Effective mass along ∇x from the ground state's density, in an orthorhombic lattice with space group Pma2

In the infinite continuum, H = −∇² + (∇²√ρ)/√ρ has ground state √ρ, where

ρ = 1 − 0.15 C₁ + 0.3 C₂ − 0.25 C₃ − 0.15 C₄
C₁ = cos y
C₂ = sin z
C₃ = sin x sin y
C₄ = cos y cos z

The coordinates are the phases of the reciprocal basis vectors, in which ∇² = ∂x² + 1.5∂y² + 2∂z². For small k along ∇x the lowest band is φ|k|². Bound φ = m/m*, which is also a mean-field condensate's superfluid fraction at this density.

Bounds are rounded outwards (lower ones down, upper ones up). Percentages come from the printed numbers.

For periodic u, the state √ρ exp(iκ(x + u)) has energy κ²J, where J = ⟨ρ|∇(x + u)|²⟩ is a mean over the cell. The best u is exact to order κ², so φ = min J. Subdividing the cell proves 0.39 ≤ ρ ≤ 1.61, so φ ≥ 0.39. By Cauchy–Schwarz, any conserved current also gives a lower bound. A uniform one gives φ ≥ 1/⟨1/ρ⟩ ≥ 0.91, and straight streamlines (Leggett) the mean of each line's harmonic mean, φ ≥ 0.98. At fixed x, ρ averages to 1, so no u(x) improves on φ ≤ 1.

Any u has a residual r = ∇·ρ∇(x + u), and correcting it would lower J by exactly ⟨r (−∇·ρ∇)⁻¹ r⟩. Replacing ρ there by its extremes puts the minimum between J − R/0.39 and J − R/1.61, where R = ⟨r (−∇²)⁻¹ r⟩. These six waves are needed, with −∇²f = tf:

wave | t | mean square
f₁ = cos x sin y | 2.5 | 1/4
f₂ = sin 2x | 4 | 1/2
f₃ = cos x sin y sin z | 4.5 | 1/8
f₄ = cos x sin 2y | 7 | 1/4
f₅ = cos x sin 2y cos z | 9 | 1/8
f₆ = sin 2x cos 2y | 10 | 1/4

∇x·∇C₁ = 0, ∇x·∇C₂ = 0, ∇x·∇C₃ = f₁ and ∇x·∇C₄ = 0. So u = 0 has r = −0.25 f₁ and R = 0.25²×(1/4)/2.5 ≈ 0.006250, giving 0.9839 ≤ φ ≤ 0.9962. Next vary u in f₁.

−∇·(C₁∇f₁) = 2 f₄
−∇·(C₂∇f₁) = (5/2) f₃
−∇·(C₃∇f₁) = (1/2) f₂ − (5/4) f₆
−∇·(C₄∇f₁) = 2 f₅

With coefficient c₁, J = 1 + 0.125 c₁ + 0.625 c₁². Near its minimum, u = −0.1 f₁ has J ≈ 0.993750 and
r = −0.0125 f₂ + 0.075 f₃ − 0.03 f₄ − 0.03 f₅ + 0.03125 f₆.
Then R ≈ 0.000245 (its largest parts being 64% from f₃, 13% from f₄ and 10% from f₆), so 0.99312 ≤ φ ≤ 0.99360. The best u has the symmetry of ∇x·∇ρ, and all such waves up to a cutoff give:

symmetrized waves in u | J ≤ | φ ≥ | φ ≤ | width/(1 − φ) | time
1 with t ≤ 2.5 | 0.99376 | 0.99312 | 0.99360 | 7.4% | 0.7 ms
4 with t ≤ 4.5 | 0.99357 | 0.99336 | 0.99352 | 2.5% | 0.6 ms
10 with t ≤ 7.5 | 0.993532 | 0.993407 | 0.993502 | 1.5% | 8 ms
22 with t ≤ 12.5 | 0.9934800 | 0.9934720 | 0.9934781 | 0.094% | 1 ms
50 with t ≤ 22 | 0.99347678 | 0.99347579 | 0.99347654 | 0.011% | 2 ms
111 with t ≤ 35.5 | 0.99347634 | 0.99347630 | 0.99347633 | 0.00046% | 15 ms

So 1.00656650 ≤ m*/m ≤ 1.00656654. Second order in ρ − 1 gives 1 − 0.006250, which is provably too high, by about 4.2% of 1 − φ. Along ∇y, φ lies in [0.97586, 0.97587], so that direction is heavier. Along ∇z, φ lies in [0.94960, 0.94961], so that direction is heavier.

Changing the modulation gives:

ρ | second order | certified φ
1 − 0.075 C₁ + 0.15 C₂ − 0.125 C₃ − 0.075 C₄ | 0.99844 | [0.99842, 0.99843]
1 + 0.3 C₂ − 0.25 C₃ − 0.15 C₄ | 0.99375 | [0.99351, 0.99352]
1 − 0.15 C₁ − 0.25 C₃ − 0.15 C₄ | 0.99375 | [0.99365, 0.99366]
1 − 0.15 C₁ + 0.3 C₂ − 0.15 C₄ | 1 | 1
1 − 0.15 C₁ + 0.3 C₂ − 0.25 C₃ | 0.99375 | [0.99349, 0.99350]